BeB⁸⁺ at a bond length of 1, 3dπ state: a lower bound for an excited state, by cutting at its nodes

An electron moves around two fixed nuclei on the z axis: A, of charge 5, at z = −0.5, and B, of charge 4, at z = 0.5. The boron nucleus is A, not B. The electron's distances are a from A and b from B. In atomic units, without the constant Coulomb energy between A and B,
  H = −∇²/2 + V, with V = −5/a − 4/b.
Use the prolate spheroidal coordinates λ = a + b and μ = a − b, and let p = λ² − μ², so that λ ≥ 1, −1 ≤ μ ≤ 1 and V = 2μ/p − 18λ/p. The eigenfunctions with angular momentum 1 about the axis can be taken to be (x + iy) times a function of λ times a function of μ. E is the energy of the one with no nodes in λ and one node in μ, named here by its united-atom limit. Numerically, E ≈ −4.65982 (computed). The task is to prove E ≥ −4.663 without a basis set.

With the factor x + iy taken out, 0.5p(H + 4.663) acts as the sum of
  L = −(λ² − 1)∂²/∂λ² − 4λ∂/∂λ + 2.3315λ² − 9λ and
  M = −(1 − μ²)∂²/∂μ² + 4μ∂/∂μ + μ − 2.3315μ².
Let F be L's eigenvalue with no nodes, and G be M's with one node. If −4.663 is replaced by a higher energy, F + G falls, because p > 0, and it vanishes at E. So the claim is that F + G ≥ 0. Numerically F ≈ −2.99934 and G ≈ 3.00544, so the two lower bounds can afford to lose 0.00610 between them.

To bound an eigenvalue with n nodes, cut the range at any n points. Vanishing there is n conditions, so by the min–max principle the eigenvalue is at least the lowest of the pieces' own lowest eigenvalues, for functions that vanish at the cuts. Nothing is lost if the cuts are at the true nodes. By Barta's inequality, a piece's lowest eigenvalue is at least the infimum of w = Lφ/φ, or Mφ/φ, for any smooth φ that is positive inside it. Take φ to be exp(−S) times a factor that vanishes at the cuts, with separate coefficients in S on each piece. Each round works on one variable, and first tries moving its cuts, if any are free to move. If there are none, or that wins back too little of the loss, it adds a term instead. The terms to try are drawn at random from a short list, with some constants sized from the computed mean of λ. They are judged by the total over the pieces, since moving the cuts can share out a gain. Optimized values are only computed. The losses come from the printed numbers, as does the final percentage, which is rounded up.

λ needs no cut.
On λ ≥ 1, with φ = exp(−αλ),
  w = −α²(λ² − 1) + (4α − 9)λ + 2.3315λ².
The best choice is α ≈ 1.15, for which inf w ≈ −3.47.

First cut μ at the node of the united atom's spherical harmonic, μ = 0.
On −1 ≤ μ ≤ 0, with φ = −μ exp(−αμ),
  w = 2α(1 − μ²)/μ + 4 − α²(1 − μ²) + (1 − 4α)μ − 2.3315μ².
The best choice is α ≈ 0.000, for which inf w ≈ 0.67.
On 0 ≤ μ ≤ 1, with φ = μ exp(−αμ),
  w = 2α(1 − μ²)/μ + 4 − α²(1 − μ²) + (1 − 4α)μ − 2.3315μ².
The best choice is α ≈ 0.000, for which inf w ≈ 2.67.

Round 1. The bounds lose 0.47 on F and 2.3 on G, so work on G. The lowest piece is −1 ≤ μ ≤ 0. A piece's level rises as it shrinks, so adjust the cut numerically, towards equal bounds. Rounded, the new cut is at μ = −0.08, and inf w on the pieces is 1.66 and 1.73.

Round 2. The bounds lose 0.47 on F and 1.3 on G, so work on G. An attempt to move the cut gains little. The piece whose bound is furthest below its own computed level is −0.08 ≤ μ ≤ 1, where the best S is about 0.162μ, for which w is 4.0, 3.9, 3.4, 2.9 and 2.2 at μ = 0, 0.2, 0.5, 0.7 and 0.9. Try another term in S:
  term | inf w on each piece
  1/(2 + μ) | 2.731, 3.035
  ln(2 − μ) | 2.853, 3.013
  μ³ | 2.735, 2.909
Keep ln(2 − μ), which has the highest total, so that S = αμ + β ln(2 − μ).

Round 3. The bounds lose 0.47 on F and 0.15 on G, so work on F. The best S is about 1.15λ, for which w is −2.30, −3.24, −2.80, 12.03 and 95.81 at λ = 1.1, 1.7, 3, 6.1 and 12.1. Try another term in S:
  term | inf w
  λ³ | not tried, as it would send w to −∞ for large λ
  1/(1 + λ) | −3.062
  1/λ | −3.210
Keep 1/(1 + λ), so that S = αλ + β/(1 + λ).

Round 4. The bounds lose 0.063 on F and 0.15 on G, so work on G. The lowest piece is −1 ≤ μ ≤ −0.08. A piece's level rises as it shrinks, so adjust the cut numerically, towards equal bounds. Rounded, the new cut is at μ = −0.091, and inf w on the pieces is 2.935 and 2.940.

Round 5. The bounds lose 0.063 on F and 0.070 on G, so work on G. An attempt to move the cut gains little. The piece whose bound is furthest below its own computed level is −0.091 ≤ μ ≤ 1, where the best S is about 0.6236μ + 0.92 ln(2 − μ), for which w is 3.339, 3.223, 3.000, 2.943 and 3.175 at μ = 0, 0.2, 0.5, 0.7 and 0.9. Try another term in S:
  term | inf w on each piece
  μ² | 2.954, 3.042
  1/(2 + μ) | 2.951, 3.033
  1/(2 − μ) | 2.954, 3.018
  μ³ | 2.954, 3.011
Keep μ², which has the highest total, so that S = αμ + β ln(2 − μ) + γμ².

Round 6. The bounds lose 0.063 on F and 0.051 on G, so work on F. The best S is about 1.3492λ + 1.79/(1 + λ), for which w is −3.034, −3.015, −2.969, 1.781 and 36.864 at λ = 1.1, 1.7, 3, 6.1 and 12.1. Try another term in S:
  term | inf w
  λ³ | not tried, as it would send w to −∞ for large λ
  1/λ | −3.0146
  ln(3 + λ) | −3.0090
Keep ln(3 + λ), so that S = αλ + β/(1 + λ) + γ ln(3 + λ).

Round 7. The bounds lose 0.0097 on F and 0.051 on G, so work on G. The lowest piece is −1 ≤ μ ≤ −0.091. A piece's level rises as it shrinks, so adjust the cut numerically, towards equal bounds. Rounded, the new cut is at μ = −0.0976, and inf w on the pieces is 3.00481 and 3.00477.

Round 8. The bounds lose 0.0097 on F and 0.00067 on G, so work on F. The best S is about 1.52691λ + 1.3241/(1 + λ) − 1.124 ln(3 + λ), for which w is −3.0043, −3.0023, −2.9906, −2.4551 and −0.2484 at λ = 1.1, 1.7, 3, 6.1 and 12.1. Try another term in S:
  term | inf w
  ln(λ) | −3.00169
  1/(3 + λ) | −2.99942
  λ² | not tried, as it would send w to −∞ for large λ
  1/λ | −3.00155
  ln(1 + λ) | −2.99978
Keep 1/(3 + λ), so that S = αλ + β/(1 + λ) + γ ln(3 + λ) + δ/(3 + λ).

The bounds are now about −2.99942 and 3.00477, whose sum is safely positive. So it is enough to prove F ≥ −3.002 and G ≥ 3.002. On each piece, try subsets of the terms, and keep the fewest that leave room for rounding. Round their coefficients one at a time, optimizing the rest again. With these rounded coefficients, each piece's inequality is one for a polynomial on an interval, and is proved by Bernstein subdivision:
  λ ≥ 1: φ = exp(−S) with S = 1.5179λ + 1.1/(1 + λ) − 0.8 ln(3 + λ) + 2/(3 + λ) gives w ≥ −3.002
  −1 ≤ μ ≤ −0.0976: φ = (−0.0976 − μ) exp(−S) with S = 0.523μ + 0.74 ln(2 − μ) − 0.1μ² gives w ≥ 3.002
  −0.0976 ≤ μ ≤ 1: φ = (0.0976 + μ) exp(−S) with S = 0.165μ − 0.17μ² gives w ≥ 3.002
Hence F + G ≥ 0, and E ≥ −4.663, which is within 0.069% of the computed E.